A quantum Hall bilayer at total filling 1/4 of a Landau level that is 90% n = 1 and 10% n = 0, with bare Coulomb repulsion

Spin-polarized electrons, half in each of two infinite planes, are confined to a Landau level that is 90% n = 1 and 10% n = 0, at total filling ν = 1/4, with no tunnelling. Lengths are in magnetic lengths ℓ, and energies in e²/ℓ. The pair potential is v(r) = 1/r, with transform v̂(k) = 2π/k. The level's form factor is F = 1 − (9/20)x, with x = k². Between the layers it is v_o = v(√(r² + d²)), for separations d = 0.3, 0.6 and 2. We bound ε, the least interaction energy per particle less the uniform mean field, in this projected model.

Bounds are rounded outwards: lower ones and their terms down, and upper ones (the trial states' energies) up. Gaps and percentages come from the printed numbers.

A particle has on average aₘ ≥ 0 partners of relative angular momentum m in its own layer, and bₘ ≥ 0 in the other. The guiding centres Rⱼ have three nonnegative structure factors s = ⟨|Σⱼσⱼ exp(ik·Rⱼ)|²⟩/N, averaged over angles. In s₊, σ = 1 and the mean density's peak is removed; in s₋, σ = ±1 by layer; and in sₓ, σ flips the layer. With [f] = ∫s f exp(−x/2) dx, x = k² and Laguerre's Lₘ(x),

aₘ = 1/4 − 2(−1)ᵐ + ([Lₘ]₊ + [Lₘ]₋)/2, bₘ = 1/4 + ([Lₘ]₊ − [Lₘ]₋)/2, [Lₘ]ₓ = (−1)ᵐ(2 − bₘ).

The last relation holds because swapping a pair's labels is, by the statistics, swapping its positions. Likewise aₘ = 0 for even m. With U_± = F²(v̂ ± v̂_o)/(8π), ε = ε₀ + ([U₊]₊ + [U₋]₋)/2, where ε₀ = −½∫(U₊ + U₋) exp(−x/2) dx = −0.44336, rounded down. Since s ≥ 0, any W ≤ U has [W] ≤ [U], and any Y ≥ 0 has [Y] ≥ 0. A certificate is a W whose moment the constraints bound from below. Interval arithmetic proves each inequality for all x > 0.

d = 0.3.
W₊ = 0.118L₀ + 0.041L₁ + 0.07L₂ + 0.014L₃ = 0.243 − 0.223x + 0.112x²/2 − 0.014x³/6 ≤ U₊
W₋ = 0.032L₀ + 0.009L₁ + 0.023L₂ + 0.002L₃ = 0.066 − 0.061x + 0.029x²/2 − 0.002x³/6 ≤ U₋

x | 0.5 | 1.2 | 2 | 4 | 6.8 | 8 | 15
U₊ | 0.3841 | 0.0831 | 0.0029 | 0.1239 | 0.5929 | 0.8533 | 2.802
W₊ | 0.1452 | 0.0520 | 0.0023 | 0.0977 | 0.5824 | 0.8483 | 1.623
U₋ | 0.0406 | 0.0135 | 0.0006 | 0.0361 | 0.2208 | 0.3417 | 1.466
W₋ | 0.0391 | 0.0131 | −0.0007 | 0.0327 | 0.2169 | 0.3353 | 1.289

So [W₊]₊ + [W₋]₋ = 0.354 − 0.486ν + 0.086b₀ + 0.05a₁ + 0.032b₁ + 0.047b₂ + 0.016a₃ + 0.012b₃, and ε ≥ −0.44336 + 0.11625 = −0.32711.

d = 0.6.
W₊ = 0.09975L₀ + 0.035L₁ + 0.05845L₂ + 0.0116L₃ = 0.2048 − 0.1867x + 0.09325x²/2 − 0.0116x³/6 ≤ U₊
W₋ = 0.05585L₀ + 0.0187L₁ + 0.03675L₂ + 0.0055L₃ = 0.1168 − 0.1087x + 0.05325x²/2 − 0.0055x³/6 ≤ U₋
Y = 0.0002L₀ − 0.0001L₁ + 0.0001L₂ − 0.0001L₃ = 0.0001 + 0.0002x − 0.0002x²/2 + 0.0001x³/6 ≥ 0

x | 0.5 | 1.2 | 2 | 4 | 6.8 | 8 | 15
U₊ | 0.3513 | 0.0733 | 0.0025 | 0.1041 | 0.4919 | 0.7070 | 2.343
W₊ | 0.1229 | 0.0446 | 0.0024 | 0.0803 | 0.4833 | 0.7053 | 1.370
U₋ | 0.0734 | 0.0233 | 0.0010 | 0.0559 | 0.3217 | 0.4880 | 1.925
W₋ | 0.0690 | 0.0231 | −0.0014 | 0.0493 | 0.3206 | 0.4819 | 1.383
Y | 0.0002 | 0.0002 | 0.0002 | 0.0004 | 0.0021 | 0.0038 | 0.0369

So [W₊]₊ + [W₋]₋ − [Y]ₓ = 0.359 − 0.4096ν + 0.0441b₀ + 0.0537a₁ + 0.0164b₁ + 0.0218b₂ + 0.0171a₃ + 0.0062b₃, and ε ≥ −0.44336 + 0.12830 = −0.31506.

d = 2.
W₊ = 0.1255L₀ + 0.0565L₁ + 0.0675L₂ + 0.021L₃ + 0.007L₄ + 0.0025L₅ = 0.28 − 0.295x + 0.1975x²/2 − 0.074x³/6 + 0.0195x⁴/24 − 0.0025x⁵/120 ≤ U₊
W₋ = 0.1185L₀ + 0.0555L₁ + 0.0675L₂ + 0.021L₃ + 0.007L₄ + 0.0025L₅ = 0.272 − 0.294x + 0.1975x²/2 − 0.074x³/6 + 0.0195x⁴/24 − 0.0025x⁵/120 ≤ U₋
Y = 0.001L₀ ≥ 0

x | 0.5 | 1 | 1.6 | 2.6 | 5.1 | 9 | 13 | 13.3
U₊ | 0.2640 | 0.0859 | 0.0167 | 0.0047 | 0.1877 | 0.7771 | 1.632 | 1.705
W₊ | 0.1557 | 0.0722 | 0.0154 | −0.0016 | 0.1858 | 0.7334 | 1.508 | 1.562
U₋ | 0.1607 | 0.0654 | 0.0143 | 0.0043 | 0.1836 | 0.7733 | 1.630 | 1.702
W₋ | 0.1482 | 0.0652 | 0.0090 | −0.0070 | 0.1829 | 0.7344 | 1.513 | 1.567
Y | 0.0010 | 0.0010 | 0.0010 | 0.0010 | 0.0010 | 0.0010 | 0.0010 | 0.0010

So [W₊]₊ + [W₋]₋ − [Y]ₓ = 0.466 − 0.56ν + 0.008b₀ + 0.112a₁ + 0.001b₁ + 0.042a₃ + 0.005a₅, and ε ≥ −0.44336 + 0.16300 = −0.28036.

Upper bounds come from Hartree–Fock states. In a coherent one every electron is in the layers' even superposition, and in a staggered one each layer has its own shifted copy of the pattern.

State | d = 0.3 | d = 0.6 | d = 2
coherent uniform occupation | −0.0991 | −0.0920 | −0.0772
coherent stripes | −0.2598 (period 5.1) | −0.2478 (period 5.1) | −0.2121 (period 5.2)
coherent triangular Wigner crystal | −0.2906 | −0.2770 | −0.2353
coherent triangular crystal of 2-particle bubbles | −0.2506 | −0.2405 | −0.2093
coherent triangular crystal of 3-particle bubbles | −0.1933 | −0.1870 | −0.1698
staggered stripes | −0.2577 (period 9.9) | −0.2436 (period 9.6) | −0.2153 (period 6.9)
staggered triangular Wigner crystal | −0.2717 | −0.2662 | −0.2544
staggered square Wigner crystal | −0.2877 | −0.2785 | −0.2570
staggered square crystal of 2-particle bubbles | −0.2419 | −0.2274 | −0.1824

Optimized lower bounds follow, first from the pair constraints up to a given m, and last with one group of them left out.

Constraints | d = 0.3 | d = 0.6 | d = 2 | Time
s ≥ 0 alone | −0.4434 | −0.4434 | −0.4434 | –
m ≤ 1 | −0.4434 | −0.4434 | −0.4434 | 0.08 s
m ≤ 3 | −0.3254 | −0.3141 | −0.2965 | 0.1 s
m ≤ 5 | −0.3192 | −0.3055 | −0.2760 | 0.1 s
m ≤ 7 | −0.3190 | −0.3049 | −0.2709 | 0.2 s
m ≤ 11 | −0.3188 | −0.3047 | −0.2697 | 0.3 s
m ≤ 15 | −0.3186 | −0.3044 | −0.2697 | 0.5 s
m ≤ 19 | −0.3185 | −0.3042 | −0.2696 | 0.5 s
m ≤ 19 without the statistics' zeros | −0.3185 | −0.3042 | −0.2696 | –
m ≤ 18 without aₘ ≥ 0 | −0.3438 | −0.3388 | −0.3351 | –
m ≤ 19 without bₘ ≥ 0 | −0.3680 | −0.3279 | −0.2720 | –
m ≤ 19 without sₓ ≥ 0 | −0.3185 | −0.3042 | −0.2696 | –

With gaps relative to the best trial energy:
At d = 0.3, −0.3185 ≤ ε ≤ −0.2906 (9.6%).
At d = 0.6, −0.3042 ≤ ε ≤ −0.2785 (9.2%).
At d = 2, −0.2696 ≤ ε ≤ −0.2570 (4.9%).

The first amplitudes at the relaxations' optima are uncertified, and 0 means under 0.0005.

m | 0 | 1 | 2 | 3 | 4 | 5 | 6 | 7
pseudopotential Vₘ in a layer | 0.622 | 0.441 | 0.433 | 0.310 | 0.261 | 0.231 | 0.209 | 0.193
d = 0.3, Vₘ across | 0.554 | 0.422 | 0.384 | 0.305 | 0.259 | 0.230 | 0.208 | 0.192
d = 0.3, aₘ | 0 | 0 | 0 | 0 | 0 | 0 | 0 | 1.37
d = 0.3, bₘ | 0 | 0 | 0 | 0 | 0 | 0 | 1.32 | 3.33
d = 0.6, Vₘ across | 0.497 | 0.397 | 0.351 | 0.294 | 0.254 | 0.227 | 0.206 | 0.191
d = 0.6, aₘ | 0 | 0 | 0 | 0 | 0 | 0 | 0 | 1.37
d = 0.6, bₘ | 0 | 0 | 0 | 0 | 0 | 0 | 1.32 | 3.34
d = 2, Vₘ across | 0.327 | 0.290 | 0.261 | 0.237 | 0.217 | 0.201 | 0.187 | 0.176
d = 2, aₘ | 0 | 0 | 0 | 0 | 0 | 0 | 0 | 0
d = 2, bₘ | 0 | 0 | 0 | 0 | 0 | 0.23 | 3.64 | 0.37